The three lowest ³S levels of He, with all forces screened at κ = 0.06

Two electrons move in continuous space around a fixed nucleus of charge 2. In atomic units,
H = p₁²/2 + p₂²/2 − 2exp(−0.06r₁)/r₁ − 2exp(−0.06r₂)/r₂ + exp(−0.06r₁₂)/r₁₂.
The ³S sector has L = 0, even parity and antisymmetry in the positions of 1 and 2. Its continuum starts at E∞, the screened 1s energy of He⁺. Enclose its lowest levels E₁ ≤ E₂ ≤ E₃, relative to the binding energies Bₖ = E∞ − Eₖ, taking the bound on E₄ from a homotopy.

Bounds and the final ranges are rounded outwards (lower ends down, upper ends up), but Ritz values along the path to the nearest. Gaps, shortfalls and margins come from the printed numbers, unless stated otherwise.

The start. Dropping exp(−0.06r₁₂)/r₁₂ leaves H(0), two electrons in −2exp(−0.06r)/r. Counting nodes in interval arithmetic gives −1.88264810816 ≤ E∞ ≤ −1.88264810809. Every other orbital lies above −0.40, and twice that exceeds E∞, so below E∞ one electron stays in 1s. Screening raises a level by between 0 and 0.12:
orbital | Coulomb | screened ≥ | Coulomb + 0.12
2s | −0.5000000 | −0.3901273 | −0.3800000
3s | −0.2222222 | −0.1235445 | −0.1022222
4s | −0.1250000 | −0.0399684 | −0.0050000
5s | −0.0800000 | −0.0099312 | 0.0400000
6s | −0.0555556 | −0.0007764 | 0.0644444
There is no 7s level below −0.0001.
Adding E∞, the lowest ³S levels of H(0) are at least −2.272776 (1s2s), −2.006193 (1s3s), −1.922617 (1s4s), −1.892580 (1s5s), −1.883425 (1s6s) and −1.882749 (all the rest).

The homotopy. H(t) = H(0) + t exp(−0.06r₁₂)/r₁₂ increases with t, so a lower bound on a level holds for all later t. Each step picks a t at which level j is still under the known bound ρ on level j + 1, and bounds level j by Temple's inequality, Eⱼ ≥ ⟨H⟩ − σ²/(ρ − ⟨H⟩), for a function of 87 terms with variance σ². It starts from H(0)'s level 5, and rounds each bound down:
t | known | ⟨H(t)⟩ | σ² | new
0.58 | E₅ ≥ −1.883425 | −1.8839880 | 3.366e-7 | E₄ ≥ −1.884586
So the index falls from 5 to 4.

The lowest Ritz values along the path, in the homotopy's space of 87 terms, with – for those above E∞:
t | E₁ | E₂ | E₃ | E₄
0 | −2.272747 | −2.006131 | −1.922583 | −1.892569
0.25 | −2.196094 | −1.975255 | −1.909628 | −1.887858
0.5 | −2.125608 | −1.948416 | −1.899172 | −1.884690
0.75 | −2.061678 | −1.925756 | −1.891255 | −1.883009
1 | −2.004880 | −1.907489 | −1.885906 | –

Temple and Lehmann. Take the bound on E₄ as ρ = −1.884586. No level lies between E₃ and ρ, so (H − E₃)(H + 1.884586) ≥ 0. Any ψ with ⟨H⟩ < −1.884586 and variance σ² then gives E₃ ≥ ⟨H⟩ − σ²/(−1.884586 − ⟨H⟩). Temple's bound uses the third Rayleigh–Ritz function, and Lehmann's the function that maximizes the right-hand side, among
ψ = P(Ω) exp(−2r₁ − 0.19r₂) + P(Ω − 2) exp(−3r₁ − 3r₂) − (1 ↔ 2),
where each P(n) is any polynomial of degree n in r₁, r₂, r₁₂ (absent for n < 0). The table gives the Ritz upper bound, that function's variance, the two lower bounds, and the gap from Lehmann to Ritz.
Ω | terms | Ritz | σ² | Temple | Lehmann | gap/B₃ | seconds
1 | 4 | 0.1297 | 1.52 | – | – | – | 0.04
2 | 10 | −1.8770 | 0.0494 | – | – | – | 0.07
3 | 21 | −1.88535 | 0.00252 | −5.2 | −1.903 | 5.4 | 0.2
4 | 38 | −1.88555 | 0.00242 | −4.4 | −1.902 | 5.1 | 0.4
5 | 63 | −1.885854 | 6.76e-4 | −2.42 | −1.8950 | 2.8 | 1
6 | 97 | −1.885889 | 2.60e-4 | −2.09 | −1.8904 | 1.4 | 2
7 | 142 | −1.885904 | 5.16e-5 | −1.926 | −1.8871 | 0.37 | 4
8 | 199 | −1.885905 | 1.33e-5 | −1.896 | −1.88618 | 0.084 | 9
Up to Ω = 2 the Ritz value exceeds −1.884586, so no lower bound is given. Interval arithmetic certifies −1.88618 ≤ E₃ ≤ −1.885905, and the upper bound gives the scale B₃ ≈ 0.003257.

What mattered for E₃. With the space at Ω = 6 restricted in one way at a time, the unrounded bounds lie this far from the unrounded Ritz value at Ω = 8, in units of B₃:
restriction | terms | Ritz above | Lehmann below
full space | 97 | 0.0051 | 1.4
without exp(−3r₁ − 3r₂) | 84 | 0.025 | 3.4
no r₁₂ in P | 34 | 0.015 | 4.5
even powers of r₁₂ in P | 58 | 0.0091 | 4.2
P linear in r₁₂ | 59 | 0.0052 | 1.9
P quadratic in r₁₂ | 76 | 0.0051 | 1.4

Level 2. The lower bound on E₃, rounded down, now serves as ρ = −1.8862, with
ψ = P(Ω) exp(−2r₁ − 0.43r₂) + P(Ω − 2) exp(−3r₁ − 3r₂) − (1 ↔ 2).
Ω | terms | Ritz | σ² | Temple | Lehmann | gap/B₂ | seconds
1 | 4 | −1.770 | 0.491 | – | – | – | 0.04
2 | 10 | −1.9053 | 9.30e-4 | −1.954 | −1.920 | 0.59 | 0.07
3 | 21 | −1.9071 | 7.65e-4 | −1.944 | −1.9098 | 0.11 | 0.2
4 | 38 | −1.90746 | 9.18e-5 | −1.9118 | −1.90773 | 0.011 | 0.5
5 | 63 | −1.907486 | 1.51e-5 | −1.90820 | −1.907535 | 0.0020 | 1
6 | 97 | −1.9074894 | 2.15e-6 | −1.90760 | −1.9074989 | 3.8e-4 | 2
7 | 142 | −1.9074897 | 2.30e-7 | −1.907501 | −1.9074908 | 4.4e-5 | 5
8 | 199 | −1.90748972 | 2.31e-8 | −1.9074909 | −1.90748986 | 5.6e-6 | 9
Up to Ω = 1 the Ritz value exceeds −1.8862, so no lower bound is given. At Ω = 2, by the unrounded values, Lehmann gives up about 1.8e-4 in ⟨H⟩ to cut σ² from 9.30e-4 to 2.66e-4. So −1.90748986 ≤ E₂ ≤ −1.90748972, and the upper bound gives the scale B₂ ≈ 0.02484.

A certificate of 9 terms:
ψ = (1 − 1.7r₂ − 0.21r₁₂ + 0.28r₂² + 0.00069r₁r₂ + 0.021r₁₂² + 0.002r₂³r₁₂ − 0.0011r₂²r₁₂²) exp(−2r₁ − 0.43r₂) + (0.68r₂r₁₂) exp(−3r₁ − 3r₂) − (1 ↔ 2)
has ⟨H⟩ ≈ −1.90728 and σ² ≈ 1.525e-4. Subtracting 1.525e-4/0.02108 gives E₂ ≥ −1.9146, which is 0.29 B₂ short of the upper bound. Refitting without each term in turn, with unrounded coefficients, multiplies the shortfall by 2.8, 4.3, 3.2, 3.2, 1.0, 2.1, 2.4, 2.5, 1.4.

Where the slack in E₂ is. By quadrature, each range of the larger distance holds these shares of the Ritz function's probability and variance:
max(r₁, r₂) | probability at Ω = 6 | σ² at Ω = 2 | σ² at Ω = 6
below 0.2 | < 0.1% | 0.8% | 20.3%
0.2 to 2 | 1.0% | 47.1% | 54.9%
2 to 10 | 29.7% | 41.7% | 17.4%
10 to 30 | 69.2% | 10.4% | 7.1%
above 30 | 0.1% | < 0.1% | 0.3%

Level 1. The lower bound on E₂, rounded down, now serves as ρ = −1.9075, with
ψ = P(Ω) exp(−2r₁ − 0.85r₂) + P(Ω − 2) exp(−3r₁ − 3r₂) − (1 ↔ 2).
Ω | terms | Ritz | σ² | Temple | Lehmann | gap/B₁ | seconds
0 | 1 | −1.74 | 1.09 | – | – | – | 0.03
1 | 4 | −1.9926 | 0.0295 | −2.34 | −2.073 | 0.66 | 0.04
2 | 10 | −2.0038 | 0.00333 | −2.039 | −2.0073 | 0.029 | 0.07
3 | 21 | −2.00480 | 5.46e-4 | −2.0105 | −2.00505 | 0.0020 | 0.2
4 | 38 | −2.004881 | 2.66e-5 | −2.00516 | −2.004901 | 1.6e-4 | 0.5
6 | 97 | −2.00488511 | 1.76e-7 | −2.0048870 | −2.00488562 | 4.2e-6 | 3
8 | 199 | −2.0048851224 | 1.67e-9 | −2.004885140 | −2.0048851295 | 5.8e-8 | 9
Up to Ω = 0 the Ritz value exceeds −1.9075, so no lower bound is given. At Ω = 2, by the unrounded values, Lehmann gives up about 0.0014 in ⟨H⟩ to cut σ² from 0.00333 to 4.59e-4. So −2.0048851295 ≤ E₁ ≤ −2.0048851224, and the upper bound gives the scale B₁ ≈ 0.1222.

A certificate of 8 terms:
ψ = (1 + 1.2r₁ + 0.3r₁₂ + 0.85r₂² − 0.67r₁r₂ + 0.23r₁r₁₂ + 0.04r₁r₂r₁₂ + 0.0082r₂⁴) exp(−2r₁ − 0.85r₂) − (1 ↔ 2)
has ⟨H⟩ ≈ −2.00473 and σ² ≈ 1.48e-4. Subtracting 1.48e-4/0.09723 gives E₁ ≥ −2.0063, which is 0.012 B₁ short of the upper bound. Refitted without each term in turn, the shortfall grows by factors of 9.1, 7.6, 13, 33, 10, 2.9, 2.4, 2.2.

Uncertified moments of three trial functions for E₁, where a cusp is the mean logarithmic slope of ψ at contact:
function | Ritz, Ω = 2 | Lehmann, Ω = 2 | Ritz, Ω = 8
⟨r₁⟩ = ⟨r₂⟩ | 2.484 | 2.366 | 2.589
⟨r₁₂⟩ | 4.317 | 4.089 | 4.522
⟨1/r₁₂⟩ | 0.2718 | 0.2867 | 0.2645
cusp in r₁ (Kato's value: −2) | −1.993 | −1.998 | −2.000

What the starting level buys:
start at t = 0 | steps in t | E₄ ≥ | margin over E₃'s upper bound, in B₃
E₄ ≥ −1.89258 | none | −1.89258 | too low
E₅ ≥ −1.883425 | 0.58 | −1.884586 | 0.40
E₆ ≥ −1.882749 | 0.115, 0.54 | −1.884903 | 0.31

What follows. One unit of energy is about 27.211 eV, and the approximate values come from the lower ends. The last 2 columns show how far each lower bound falls short of the best upper one, divided by that level's scale.
k | Bₖ | ≈ Bₖ in eV | H(0) | Lehmann
1 | 0.1222370142 to 0.1222370215 | 3.33 | 2.2 | 5.8e-8
2 | 0.02484161 to 0.02484176 | 0.676 | 4.0 | 5.6e-6
3 | 0.003256 to 0.003532 | 0.0886 | 11 | 0.084
Any fourth ³S level is bound by at most 0.0020.